Bounds on ground-state correlations in the t–J–V model on the orthogonal-dimer chain at n = 3/4

Spin-½ electrons move on an infinite one-dimensional lattice with sites A, B, C and D in each cell, and the operators c are projected so that no site is doubly occupied. Each cell's bonds, with the far end's cell offset in brackets, are of three types:
  α (sides): A–B, A–C, B–D, C–D, with t = 1, J = 1
  β (dimers): B–C, with t = 1.5, J = 2.25
  γ (dimers): D–A(1), with t = 1.5, J = 2.25
Each site has three bonds.

  H = Σ_bonds [−t T_ij + V n_i n_j + J(S_i·S_j − (1/4) n_i n_j)],

with T_ij = Σ_σ (c†_iσ c_jσ + h.c.), n_i = n_i↑ + n_i↓ and S_i the spin at i. Here V = 2. There are n = 3/4 electrons per site, or 3 per cell, and e is the ground-state energy per site. What can be proved about ⟨S(D0)·S(A1)⟩ and ⟨n(B0) n(C0)⟩ and about other local means, in any ground state averaged over the translations and point symmetries of H? Sites are named by position, so B1 is site B of cell 1.

Bounds and proved ranges are rounded outwards (lower ends down, upper ends up), and a tiny safety margin can shift even round values. Percentages and ratios come from the printed numbers.

Averaging also over spin rotations changes none of the means bounded here. The state's expectation values (moments) have the given density, and obey four more kinds of constraint. Minimizing and maximizing a mean over all symmetric moments that do so is a semidefinite program, whose dual certifies the range.

Positivity: ⟨O†O⟩ ≥ 0 for every O on one bond, and for all linear combinations of the following. Operators are taken from windows: those of radius 0 to 5, counted in bonds, around the sites A0 B0 hold 2, 5, 8, 11, 13 and 16 sites. The largest supplies c_i. That of radius 2 supplies S_i; n_i; c†_i c_j; c_i c_j; ñ_i c_j; S_i c_j; S_i S_j. Here a pair i, j is a bond; ñ_i = n_i − 2/3. Adjoints and all spin components are included. Positivity is also imposed for all O on the sites A0 B0 C0 D0 A1. These involve 747 moments and give e ≥ 0.0368.

Energy: a ground state lies below every trial state. Uncorrelated sites, filled at random, have energy 711/512. A Fermi sea with one fixed spin direction on each site (hardly any net spin) gives e ≤ 0.5938. Matrix-product states of bond dimension 16, 40 and 100 give e ≤ 0.0798, 0.0787 and 0.0785. So the moments' energy is held below 0.0785.

Stationarity: ⟨[H, O]⟩ = 0 for every number-conserving O. A search among O of low degree gave 16 independent equations with no new moments, raising the bound to 0.0385. An example follows. We write S_ij = ½ c†_i σ c_j + h.c. (σ being the Pauli matrices).
O = Σ_σ c†_iσ c_jσ − h.c., with i = B1, j = A1, gives after merging equivalent terms
  −2⟨n(A1)⟩ + 2⟨n(B1)⟩ − 1.5⟨T(A1,B1)⟩ − ⟨T(A1,D1)⟩ + ⟨T(B1,C1)⟩ + 1.5⟨T(D0,B1)⟩ − 0.5⟨n(A1) T(B1,C1)⟩ + 0.4375⟨n(B1) T(A1,C1)⟩ + 2⟨S(A1)·S(B1,C1)⟩ − 1.75⟨S(B1)·S(A1,C1)⟩ + 1.75⟨n(A1) T(B1,D1)⟩ + 0.5⟨n(B1) T(A1,D1)⟩ + ⟨S(A1)·S(B1,D1)⟩ − 2⟨S(B1)·S(A1,D1)⟩ − 1.4375⟨n(D0) T(A1,B1)⟩ − 0.75⟨n(A1) T(D0,B1)⟩ − 2.25⟨S(D0)·S(A1,B1)⟩ + 3⟨S(A1)·S(D0,B1)⟩ = 0.
Without stationarity, the moments found at the lowest and highest ⟨S(D0)·S(A1)⟩ make it −0.23 and 0.08.

Stability: the state is a ground state of H − μN for some chemical potential μ, so ⟨O†[H − μN, O]⟩ ≥ 0. This is imposed for linear combinations of one-site operators from the window of radius 2. Since μ is unknown, they have to conserve N. For Hermitian O it is the sum rule ⟨[O, [H, O]]⟩ ≥ 0:
  O = n(D0) gives 2⟨T(B0,D0)⟩ + 1.5⟨T(D0,A1)⟩ ≥ 0;
  O = Sᶻ(D0) gives 0.5⟨T(B0,D0)⟩ − (4/3)⟨S(B0)·S(D0)⟩ + 0.375⟨T(D0,A1)⟩ − 1.5⟨S(D0)·S(A1)⟩ ≥ 0.

The table has the proved ranges as constraints are added, and then as some are weakened again.
constraints | ⟨S(D0)·S(A1)⟩ | ⟨n(B0) n(C0)⟩ | seconds
single bonds and energy | −0.750 to 0.194 | 0.000 to 1.000 | 0.1
positivity and energy | −0.515 to −0.187 | 0.178 to 0.616 | 4
+ stationarity | −0.450 to −0.214 | 0.279 to 0.541 | 4
+ stability | −0.450 to −0.214 | 0.279 to 0.541 | 4
all four, with the mean-field ceiling 0.5938 | −0.698 to 0.126 | 0.037 to 0.927 | 4
no energy ceiling | −0.698 to 0.126 | 0.025 to 0.978 | 4
no energy ceiling and no stability | −0.702 to 0.250 | 0.000 to 1.000 | 4
For ⟨S(D0)·S(A1)⟩, stationarity narrows the range by 28%. With no ceiling it is 3.5 times as wide, and there stability cuts 13% of the range. For ⟨n(B0) n(C0)⟩, stationarity narrows the range by 40%. With no ceiling it is 3.6 times as wide.

With all constraints, the proved ranges are these, beside uncertified values.
mean | bonds apart | proved range | best trial state | mean field
⟨n(B0)⟩ | 0 | 0.639 to 0.767 | 0.678 | 0.500
⟨n(A0)⟩ | 0 | 0.733 to 0.861 | 0.822 | 1.000
⟨T(D0,A1)⟩ | 1 | 0.051 to 0.475 | 0.191 | 0.000
⟨T(A0,B0)⟩ | 1 | 0.327 to 0.404 | 0.373 | 0.000
⟨T(B0,C0)⟩ | 1 | 0.448 to 0.721 | 0.640 | 1.000
⟨T(A0,D0)⟩ | 2 | −0.363 to −0.105 | −0.251 | 0.000
⟨T(B0,A1)⟩ | 2 | −0.047 to 0.107 | 0.032 | 0.000
⟨S(D0)·S(A1)⟩ | 1 | −0.450 to −0.214 | −0.365 | −0.250
⟨S(A0)·S(B0)⟩ | 1 | −0.173 to −0.095 | −0.135 | −0.125
⟨S(B0)·S(C0)⟩ | 1 | −0.406 to −0.199 | −0.269 | 0.000
⟨S(A0)·S(D0)⟩ | 2 | −0.040 to 0.168 | 0.093 | 0.250
⟨n(B0) n(C0)⟩ | 1 | 0.279 to 0.541 | 0.358 | 0.000
⟨n(A0) n(B0)⟩ | 1 | 0.501 to 0.522 | 0.506 | 0.500
⟨n(D0) n(A1)⟩ | 1 | 0.479 to 0.745 | 0.666 | 1.000
⟨n(B0) n(A1)⟩ | 2 | 0.527 to 0.577 | 0.556 | 0.500
⟨n(A0) n(D0)⟩ | 2 | 0.525 to 0.722 | 0.655 | 1.000

The sign of the spin correlation is antiferromagnetic for ⟨S(D0)·S(A1)⟩, ⟨S(A0)·S(B0)⟩ and ⟨S(B0)·S(C0)⟩, and left open for ⟨S(A0)·S(D0)⟩. The ranges prove, for instance, ⟨T(B0,C0)⟩ > ⟨T(A0,B0)⟩, ⟨S(A0)·S(B0)⟩ > ⟨S(D0)·S(A1)⟩ and ⟨S(A0)·S(B0)⟩ > ⟨S(B0)·S(C0)⟩. They exclude the mean-field value of 13 of these means. The energy itself is known to 3.1% of the 1.3102 gained over the uncorrelated sites: 0.0385 ≤ e ≤ 0.0785.